Weighted clusters for the spin-1/2 XXZ model on the square-octagon lattice, J = (1, 1), Δ = −0.25

Spins 1/2 sit on the infinite square-octagon lattice (4.8²). Its 2D cell has four sites (A1 to A4), and A4(0,−1) is A4 shifted by (0,−1) cells. Each cell's six bonds form two symmetry classes:
class 1, J₁ = 1: A1–A2, A1–A3, A2–A4, A3–A4 (making squares)
class 2, J₂ = 1: A1–A4(0,−1), A2–A3(1,0) (making dimers)
H = Σ J (SˣᵢSˣⱼ + SʸᵢSʸⱼ + Δ SᶻᵢSᶻⱼ) counts each bond once, with Δ = −0.25 and ħ = 1. Bound the ground-state energy per site, e.

Bounds are rounded outwards (lower ones down, upper ones up). Unless stated otherwise, gaps and percentages come from the printed numbers.

Let t₁, t₂ be the means of ⟨SˣSˣ + SʸSʸ⟩ over each class and z₁, z₂ those of ⟨SᶻSᶻ⟩ over each class. Then e = t₁ + 0.5 t₂ − 0.25 z₁ − 0.125 z₂. One bond splits by its total Sᶻ, with levels −0.4375, 0.5625, −0.0625. Term by term, e ≥ −(3/2) × 0.4375 > −0.6563.

Any state bounds e from above. These repeat a unit along the given cell vectors, perhaps with commuting or disjoint gates on top, so that interval arithmetic can evaluate them on the infinite lattice.
optimized unit | repeated by | e ≤
eight unentangled spins | (1,1) (1,−1) | −0.375 + 10⁻⁶
eight spins with 12 commuting gates exp(−iθSᶻSᶻ), one a bond, in local axes | (1,1) (1,−1) | −0.4000
one 16-site cluster | (2,0) (0,2) | −0.4014
one 16-site cluster joined by three 4-site gates | (2,0) (0,2) | −0.4061

For Anderson's cluster bound, spread one cell's total couplings, 4 for t₁, 2 for t₂, −1 for z₁ and −0.5 for z₂, over the matching terms in a cluster, to make an operator W. Averaged over its symmetry copies, ⟨W⟩ = 4e in the ground state, so e ≥ λ/4 for its lowest eigenvalue λ. The weights can be tuned, and other terms added with weights that cancel over equivalent places, since neither changes that average. These are six of 44 clusters tried with tuned weights, each the best trade-off of bound and simplicity in its size range, except III, picked as a weaker contrast:
I, A1 with its three neighbours and one further site: A1, A4(0,−1), A2, A3, A4
II, A1 with its three neighbours and three further sites: A1, A4(0,−1), A2, A3, A4, A2(−1,0), A3(1,0)
III, an octagon: A1, A2, A3(1,0), A1(1,0), A4(1,−1), A3(1,−1), A2(0,−1), A4(0,−1)
IV, A1 with its three neighbours and five further sites: A1, A4(0,−1), A2, A3, A4, A2(−1,0), A3(1,0), A2(0,−1), A3(0,−1)
V, a class-2 bond with its four neighbours and six further sites: A1, A4(0,−1), A2, A3, A2(0,−1), A3(0,−1), A4, A1(0,−1), A2(−1,0), A3(1,0), A2(−1,−1), A3(1,−1)
VI, a class-2 bond with its four neighbours and eight further sites: A1, A4(0,−1), A2, A3, A2(0,−1), A3(0,−1), A4, A1(0,−1), A1(0,1), A4(0,−2), A2(−1,0), A3(1,0), A2(−1,−1), A3(1,−1)

The table has certified lower bounds on e, with the number of free weights in brackets. The gap is from a row's best bound to the best trial state's energy, relative to that energy's magnitude, 0.4061.
cluster | sites | bonds by class | equal weights | tuned weights | added pair terms | added four-site terms | gap | seconds
I | 5 | 4+1 | −0.4577 | −0.4471 (2) | −0.4422 (4) | −0.4415 (6) | 8.7% | <0.1
II | 7 | 4+3 | −0.4324 | −0.4305 (4) | −0.4294 (12) | −0.4294 (89) | 5.7% | 0.4
III | 8 | 4+4 | −0.4804 | none free | none free | none free | 18% | 0.2
IV | 9 | 6+3 | −0.4335 | −0.4249 (6) | −0.4232 (18) | not run | 4.2% | 0.4
V | 12 | 8+5 | −0.4300 | −0.4207 (4) | −0.4188 (14) | not run | 3.1% | 2
VI | 14 | 8+7 | −0.4243 | −0.4189 (6) | −0.4162 (24) | not run | 2.5% | 5
On VI, tuned weights close 30% of the gap from −0.4243 and added pair terms 15%. The 7 sites of II beat the 8 of III by 0.051.

Number the sites of V from 1 to 12. Each row's terms share its weight evenly.
for | terms | equal weight | mean in a ground state of that W | tuned weight
t₁ | 1–3, 1–4, 2–5, 2–6 | 2 | −0.291 | 3.9
t₁ | 3–7, 4–7, 5–8, 6–8 | 2 | −0.307 | 0.1
t₂ | 1–2 | 0.4 | −0.240 | 1.3
t₂ | 3–10, 4–9, 5–12, 6–11 | 1.6 | −0.329 | 0.7
z₁ | 1–3, 1–4, 2–5, 2–6 | −0.5 | −0.054 | −1.8
z₁ | 3–7, 4–7, 5–8, 6–8 | −0.5 | −0.067 | 0.8
z₂ | 1–2 | −0.1 | −0.034 | −0.5
z₂ | 3–10, 4–9, 5–12, 6–11 | −0.4 | −0.084 | 0
Equal weights let t₂ be −0.329 on 3–10 but −0.240 on the equivalent 1–2. Tuning gives these two terms the weights 0.18 and 1.3, and both means become −0.289 in a mixture of the tuned W's lowest states. For total Sᶻ = 0, 1, 2, 3, 4, W's lowest levels are −1.6827, −1.6733, −1.6381, −1.5413, −1.3449, and no other sector goes below the least of them. With these rounded weights, interval Cholesky factorization proves W ≥ −1.6828, so e ≥ −0.4207.

That optimum still tells apart operators that the lattice makes equivalent. Added terms equalize the sets (a), (b) and (c) in turn, each the best of up to four tried, using five of the ten further free weights.
set | added terms | mean just before its turn | weight
(a) | SˣSˣ + SʸSʸ on 1–5, 1–6, 2–3, 2–4 | 0.246 | −0.79
(a) | SˣSˣ + SʸSʸ on 1–9, 1–10, 2–11, 2–12 | 0.244 | −0.01
(a) | SˣSˣ + SʸSʸ on 7–9, 7–10, 8–11, 8–12 | 0.264 | 0.8
(b) | Sᶻ₁Sᶻ₅, Sᶻ₁Sᶻ₆, Sᶻ₂Sᶻ₃, Sᶻ₂Sᶻ₄ | −0.014 | −0.37
(b) | Sᶻ₁Sᶻ₉, Sᶻ₁Sᶻ₁₀, Sᶻ₂Sᶻ₁₁, Sᶻ₂Sᶻ₁₂ | −0.011 | −0.04
(b) | Sᶻ₈Sᶻ₁₁, Sᶻ₈Sᶻ₁₂, Sᶻ₇Sᶻ₉, Sᶻ₇Sᶻ₁₀ | −0.002 | 0.41
(c) | SˣSˣ + SʸSʸ on 3–5, 4–6 | −0.239 | 0.05
(c) | SˣSˣ + SʸSʸ on 9–11, 10–12 | −0.288 | −0.05
The eight earlier weights are now 2.6, 1.4, 0.45, 1.55, −0.48, −0.52, 0.22, −0.72. With this rounding, W ≥ −1.6759, so e ≥ −0.4190, a gain of 0.0017. With unrounded weights, the three steps bring 40%, 43% and 17% of the gain. The table's −0.4188 comes from a separate certificate, with all 14 free weights tuned to seven decimals.

The best lower bound is the table's entry for VI with added pair terms, whose certificate isn't printed. So −0.4162 ≤ e ≤ −0.4061, which is 0.0311 to 0.0412 below the unentangled state's −0.375. Quantum Monte Carlo on 1024 sites at temperature 1/40 gives an uncertified −0.4085 ± 0.0001, 76% of the way from the lower bound to the upper.
uncertified mean | optimum of cluster VI | best trial state | difference × coefficient in e
t₁ | −0.2927 | −0.2877 | 0.0050
t₂ | −0.2864 | −0.2728 | 0.0068
z₁ | −0.0535 | −0.0494 | −0.0010
z₂ | −0.0510 | −0.0444 | −0.0008
The last column adds up to 0.0100, which differs from cluster VI's gap of 0.0101 owing to rounding.

Retuning cluster V, without added terms, at other values of Δ gives these bounds, beside its uncertified means:
Δ | e ≥ | t₁ | t₂ | z₁ | z₂
−0.85 | −0.3811 | −0.28 | −0.28 | −0.03 | −0.03
−0.65 | −0.3918 | −0.29 | −0.28 | −0.04 | −0.04
−0.45 | −0.4050 | −0.29 | −0.29 | −0.05 | −0.05
−0.05 | −0.4389 | −0.30 | −0.29 | −0.07 | −0.06
0.15 | −0.4595 | −0.30 | −0.29 | −0.08 | −0.07
0.55 | −0.5095 | −0.29 | −0.27 | −0.10 | −0.09
Used as a trial state at another Δ, the original ground state has energy e + (z₁ + 0.5 z₂)(Δ + 0.25), which can't be below that row's bound. Since e ≤ −0.4061, Δ = 0.55 gives z₁ + 0.5 z₂ ≥ (−0.5095 + 0.4061)/0.8 ≥ −0.130 and Δ = −0.85 gives z₁ + 0.5 z₂ ≤ (−0.3811 + 0.4061)/(−0.6) ≤ −0.041.